Ternary alloy on the bcc lattice: how to share the energy among clusters

The infinite bcc lattice consists of the integer points (x, y, z) with all three coordinates even or all odd, with metric R² = x² + y² + z². Each site holds an atom X, Y or Z. An X or Y has the energy −μ, and a pair of them has V, labelled by its symmetry class and species. Z has no energy.

class | R² | example | pairs per site
1 | 3 | (0,0,0) to (1,1,1) | 4
2 | 4 | (0,0,0) to (2,0,0) | 3

Bound the ground-state energy per site, E₀, for (V₁_XX, V₁_YY, V₁_XY, V₂_XX, V₂_YY, V₂_XY, μ_X, μ_Y) = (4, 2, 1, 2, 1, −2, 6, 13), (6, 1, 3, 1, 5, −3, 19, 14) and (12, 9, −4, 12, −2, 4, 25, 10).

With θ and P the fractions of sites and of ordered pairs that hold those species, the energy per site is E = 4V₁_XX P₁_XX + 4V₁_YY P₁_YY + 8V₁_XY P₁_XY + 3V₂_XX P₂_XX + 3V₂_YY P₂_YY + 6V₂_XY P₂_XY − μ_X θ_X − μ_Y θ_Y. If a cluster's energy ε averages to E over its symmetry images, then E₀ ≥ min ε. Equal shares divide each coefficient by the number of such terms in the cluster. Optimized shares, from a linear program, move weight between terms that are congruent under the lattice's symmetries. Consistent marginals also allow differences of congruent products that are not in H, which average to zero too. Every bound is checked exactly on all states. The clusters need not be nested, and a site's letter also stands for its value.

sites | cluster | terms in θ_X, θ_Y, P₁_XX, P₁_YY, P₁_XY, P₂_XX, P₂_YY, P₂_XY | states up to symmetry
4 | a (0,0,0), b (2,0,0), c (1,−1,1), d (1,1,1) | 4, 4, 4, 4, 8, 2, 2, 4 | 21
6 | a (1,1,−1), b (0,0,0), c (2,0,0), d (0,2,0), e (2,2,0), f (1,1,1) | 6, 6, 8, 8, 16, 5, 5, 10 | 126
7 | a (0,0,0), b (0,2,0), c (2,2,0), d (1,1,1), e (0,0,2), f (2,0,2), g (2,2,2) | 7, 7, 6, 6, 12, 6, 6, 12 | 276
9 | a (0,0,0), b (2,0,0), c (0,2,0), d (2,2,0), e (1,1,1), f (0,0,2), g (2,0,2), k (0,2,2), l (2,2,2) | 9, 9, 8, 8, 16, 12, 12, 24 | 801

The 4-site cluster can be checked by hand. The table below lists its states up to symmetry, with their sums of the terms in θ_X, θ_Y, P₁_XX, P₁_YY, P₁_XY, P₂_XX, P₂_YY, P₂_XY, and their energies.
For (4, 2, 1, 2, 1, −2, 6, 13), equal shares for (θ_X, θ_Y, P₁_XX, P₁_YY, P₁_XY, P₂_XX, P₂_YY, P₂_XY) are (−3/2, −13/4, 4, 2, 1, 3, 3/2, −3), which gives ε₁ ≥ −8.
For (6, 1, 3, 1, 5, −3, 19, 14), equal shares are (−19/4, −7/2, 6, 1, 3, 3/2, 15/2, −9/2), which gives ε₂ ≥ −51/4.
For (12, 9, −4, 12, −2, 4, 25, 10), equal shares are (−25/4, −5/2, 12, 9, −4, 18, −3, 6), which gives ε₃ ≥ −89/4.

abcd | sums of its terms | 4ε₁ | 4ε₂ | 4ε₃
ZZZZ | 0, 0, 0, 0, 0, 0, 0, 0 | 0 | 0 | 0
ZZZX | 1, 0, 0, 0, 0, 0, 0, 0 | −6 | −19 | −25
ZZZY | 0, 1, 0, 0, 0, 0, 0, 0 | −13 | −14 | −10
ZZXX | 2, 0, 0, 0, 0, 1, 0, 0 | 0 | −32 | 22
ZZXY | 1, 1, 0, 0, 0, 0, 0, 1 | −31 | −51 | −11
ZZYY | 0, 2, 0, 0, 0, 0, 1, 0 | −20 | 2 | −32
ZXZX | 2, 0, 1, 0, 0, 0, 0, 0 | 4 | −14 | −2
ZXZY | 1, 1, 0, 0, 1, 0, 0, 0 | −15 | −21 | −51
ZXXX | 3, 0, 2, 0, 0, 1, 0, 0 | 26 | −3 | 93
ZXXY | 2, 1, 1, 0, 1, 0, 0, 1 | −17 | −34 | −4
ZXYY | 1, 2, 0, 0, 2, 0, 1, 0 | −18 | 7 | −89
ZYZY | 0, 2, 0, 1, 0, 0, 0, 0 | −18 | −24 | 16
ZYXX | 2, 1, 0, 0, 2, 1, 0, 0 | −5 | −22 | −20
ZYXY | 1, 2, 0, 1, 1, 0, 0, 1 | −32 | −49 | −1
ZYYY | 0, 3, 0, 2, 0, 0, 1, 0 | −17 | −4 | 30
XXXX | 4, 0, 4, 0, 0, 2, 0, 0 | 64 | 32 | 236
XXXY | 3, 1, 2, 0, 2, 1, 0, 1 | 9 | −11 | 75
XXYY | 2, 2, 0, 0, 4, 1, 1, 0 | −4 | 18 | −74
XYXY | 2, 2, 1, 1, 2, 0, 0, 2 | −30 | −50 | 30
XYYY | 1, 3, 0, 2, 2, 0, 1, 1 | −27 | −17 | −3
YYYY | 0, 4, 0, 4, 0, 0, 2, 0 | −8 | 20 | 80

For (4, 2, 1, 2, 1, −2, 6, 13), take species X where x + y + z ≡ 0 mod 4; species Z for 1; otherwise species Y (4-site cell). Its moments (θ_X, θ_Y, P₁_XX, P₁_YY, P₁_XY, P₂_XX, P₂_YY, P₂_XY) are (1/4, 1/2, 0, 1/4, 1/8, 0, 0, 1/4), so E₀ ≤ −8. The table gives a lowest state of each cluster under equal shares, and its lower bounds. Gaps, in brackets, are relative to the ordering energy (a uniformly random configuration’s energy minus this one’s), −28/9 + 8 = 44/9. Consistent marginals gain nothing over optimized shares on these clusters. An entry “same” repeats the bound to its left.

sites | lowest state | equal | optimized
4 | ZYXY | −8 | same
6 | ZXYYXZ | −167/15 (64%) | −8
7 | XYXZYXY | −99/7 (126%) | −59/7 (8.8%)
9 | XYYXZYXXY | −130/9 (132%) | −59/7 (8.8%)

So E₀ = −8. On 6 sites equal shares pick ZXYYXZ, which, averaged over the cluster's symmetries, gives ⟨aʸfˣ⟩ = 0 but ⟨bʸcˣ⟩ = 1/2 (aˣ is 1 if a holds X, and otherwise 0), although these are congruent.

For (6, 1, 3, 1, 5, −3, 19, 14), take species Y where x + y + z ≡ 0 mod 4; species X for 2; otherwise species Z (4-site cell). Its moments are (1/4, 1/4, 0, 0, 0, 0, 0, 1/4), so E₀ ≤ −51/4. Gaps, in brackets, are relative to the ordering energy, −47/9 + 51/4 = 271/36. Consistent marginals gain nothing over optimized shares on these clusters.

sites | lowest state | equal | optimized
4 | ZZXY | −51/4 | same
6 | ZXYYXZ | −91/5 (72%) | −51/4
7 | XYXZYXY | −162/7 (138%) | −51/4
9 | XYYXZYXXY | −71/3 (145%) | −51/4

So E₀ = −51/4.

For (12, 9, −4, 12, −2, 4, 25, 10), take species X where x + y + z ≡ 0 mod 4; species Z for 2; otherwise species Y (4-site cell). Its moments are (1/4, 1/2, 0, 0, 1/4, 0, 1/2, 0), so E₀ ≤ −89/4. Gaps, in brackets, are relative to the ordering energy, 1/9 + 89/4 = 805/36. Consistent marginals gain nothing over optimized shares on these clusters.

sites | lowest state | equal | optimized
4 | ZXYY | −89/4 | same
6 | XYYYYX | −143/5 (28%) | −89/4
7 | YYYXYYY | −239/7 (53%) | −89/4
9 | YYYYXYYYY | −101/3 (51%) | −89/4

So E₀ = −89/4. On 6 sites equal shares pick XYYYYX, which gives ⟨aˣfˣ⟩ = 1 but ⟨bˣcˣ⟩ = 0.

The linear programs for the two largest clusters took 0.1 s on 7 sites and 0.3 s on 9 sites.